Ground-state bootstrap of an anharmonic well in a magnetic field

A spinless particle of unit mass and charge moves in ℝ², with ħ = 1, in a uniform field B = 1 across the plane. H = ½(p − A)² + V, with A = ½B(−y, x) and
  V = 0.5x⁴ + y² + 0.5y⁴ − x³.
Bound the ground energy E₀ on both sides.

Bounds, including those on V and trial energies, are rounded outwards (lower ones down, upper ones up). Widths, growth factors and percentages come from the printed numbers, and keep two significant digits.

Expanded,
  H = 0.5p_x² + 0.5p_y² − 0.5xp_y + 0.5yp_x + 0.5x⁴ + 0.5y⁴ − x³ + 0.125x² + 1.125y².
Means are averaged over the symmetry y → −y with complex conjugation. The equations of motion are
  i[H, x] = p_x + 0.5y
  i[H, y] = p_y − 0.5x
  i[H, p_x] = 0.5p_y − 2x³ + 3x² − 0.25x
  i[H, p_y] = −0.5p_x − 2y³ − 2.25y
and stationarity gives
  O = y: ⟨p_y⟩ − 0.5⟨x⟩ = 0
  O = p_x: 0.5⟨p_y⟩ − 2⟨x³⟩ + 3⟨x²⟩ − 0.25⟨x⟩ = 0
  O = xy: ⟨xp_y⟩ + ⟨yp_x⟩ − 0.5⟨x²⟩ + 0.5⟨y²⟩ = 0
  O = xp_x: ⟨p_x²⟩ + 0.5⟨xp_y⟩ + 0.5⟨yp_x⟩ − 2⟨x⁴⟩ + 3⟨x³⟩ − 0.25⟨x²⟩ = 0
  O = yp_y: ⟨p_y²⟩ − 0.5⟨xp_y⟩ − 0.5⟨yp_x⟩ − 2⟨y⁴⟩ − 2.25⟨y²⟩ = 0
No operator lowers the ground energy, so ⟨O†[H, O]⟩ ≥ 0:
  O = x − iy: −⟨xp_y⟩ + ⟨yp_x⟩ + 0.5⟨x²⟩ + 0.5⟨y²⟩ + 1 ≥ 0
  O = p_x + ip_y: −0.5⟨p_x²⟩ − 0.5⟨p_y²⟩ + 2⟨x³p_y⟩ − 2⟨y³p_x⟩ − 3⟨x²p_y⟩ + 0.25⟨xp_y⟩ − 2.25⟨yp_x⟩ + 3⟨x²⟩ + 3⟨y²⟩ − 3⟨x⟩ + 1.25 ≥ 0
  O = p_x − ip_y: 0.5⟨p_x²⟩ + 0.5⟨p_y²⟩ − 2⟨x³p_y⟩ + 2⟨y³p_x⟩ + 3⟨x²p_y⟩ − 0.25⟨xp_y⟩ + 2.25⟨yp_x⟩ + 3⟨x²⟩ + 3⟨y²⟩ − 3⟨x⟩ + 1.25 ≥ 0
  O = p_x − ix: −⟨p_x²⟩ + 0.5⟨xp_y⟩ − 0.5⟨yp_x⟩ − 2⟨x⁴⟩ + 3⟨x³⟩ + 2.75⟨x²⟩ − 3⟨x⟩ + 0.625 ≥ 0
  O = p_y − iy: −⟨p_y²⟩ + 0.5⟨xp_y⟩ − 0.5⟨yp_x⟩ − 2⟨y⁴⟩ + 0.75⟨y²⟩ + 1.625 ≥ 0

The lowest Landau level and V ≥ −0.844, which a sum of squares proves, give E₀ ≥ −0.344. With mixed moments, H equals 0.6 + v†Gv, where the positive pivots of G's Gaussian elimination show that it is a sum of squares:
  v = (p_y, ip_x, y², x², iy, x, 1), G = [0.5, −0.211, 0, 0, −0.83, −0.25, 0; −0.211, 0.5, 0, 0.235, 0.25, 0.05, −0.258; 0, 0, 0.5, 0, 0, 0, −0.142; 0, 0.235, 0, 0.5, −0.057, −0.5, −0.304; −0.83, 0.25, 0, −0.057, 1.409, 0.429, 0.063; −0.25, 0.05, 0, −0.5, 0.429, 0.733, 0.235; 0, −0.258, −0.142, −0.304, 0.063, 0.235, 0.28], pivots ≈ 0.50, 0.41, 0.50, 0.37, 0.0067, 6.6×10⁻⁴, 0.011
So E₀ ≥ 0.6.

By themselves, squares O†O with O above weight 2 add nothing, since their leading terms can't cancel. They count in the rows that impose both ⟨O†O⟩ ≥ 0 and ⟨O†[H, O]⟩ ≥ 0. The weights are 1 for x and y and 2 for each momentum. The table has the least and greatest ⟨H⟩ that the constraints allow, for all O up to a weight, from exactly checked semidefinite duals. The width between them is relative to E₀ − min V ≈ 1.75.

constraints | free moments | lower | upper | width | seconds
squares only | 16 | 0.61 | none | — | 0.02
both, weight 2 | 13 | 0.61 | 1.42 | 0.46 | 0.03
both, weight 3 | 27 | 0.893 | 0.960 | 0.038 | 0.08
both, weight 4 | 43 | 0.90448 | 0.9073 | 0.0016 | 0.3
both, weight 5 | 70 | 0.90458810 | 0.9045919 | 2.2×10⁻⁶ | 2
both, weight 6 | 99 | 0.90458856 | 0.90458858 | 1.1×10⁻⁸ | 9

A trial state with 46 oscillator states a mode gives E₀ ≤ 0.90458857. With constraints left out at weight 4, each bound's distance from the opposite end of the best interval, [0.90458856, 0.90458857], grows by the factor in brackets:

restriction | lower | upper
momenta appear in no product | 0.882 (×210) | 1.42 (×190)
no product of two momenta | 0.90400 (×5.4) | 0.9090 (×1.6)
no O above weight 2 mixes variables | 0.90396 (×5.8) | 0.9114 (×2.5)
⟨O†[H, O]⟩ ≥ 0 only to weight 3, stationarity kept | 0.8998 (×44) | 0.957 (×19)
⟨O†O⟩ only to weight 3 | 0.9006 (×37) | 0.940 (×13)

With ⟨H⟩ at most the trial state's energy, the constraints bound other means, beside uncertified values.

mean of | certified at weight 4 | an optimum with squares only
L = xp_y − yp_x | [0.5205, 0.5226] | 0.34
x² + y² | [1.6544, 1.6582] | 1.53
x | [0.9981, 1.0001] | 0.64
x² − y² | [1.1420, 1.1458] | 0.96
(x² + y²)² | [4.376, 4.388] | 3.71

The trial states (x + iy)ᵐ exp(−(x² + y²)/4v) have energies
  m = 0: 0.25/v + 1.25v + 3v² ≤ 1.477 at v = 0.29
  m = 1: 0.5/v − 0.5 + 2.5v + 9v² ≤ 2.682 at v = 0.26
At B = 0, weight 4 and a trial state put the ground energy in [0.82602, 0.82615], so the diamagnetic shift is in [0.078438, 0.078569]. Keeping the zero-field state adds B²⟨x² + y²⟩/8 ≈ 0.206, which is 160% above the shift's upper bound. In other fields, at weight 4:

B | E₀ | ⟨xp_y − yp_x⟩
0.5 | [0.8459, 0.8499] | [0.2532, 0.2578]
1.5 | [0.9977, 0.9995] | [0.8148, 0.8212]
2 | [1.1203, 1.1214] | [1.1468, 1.1525]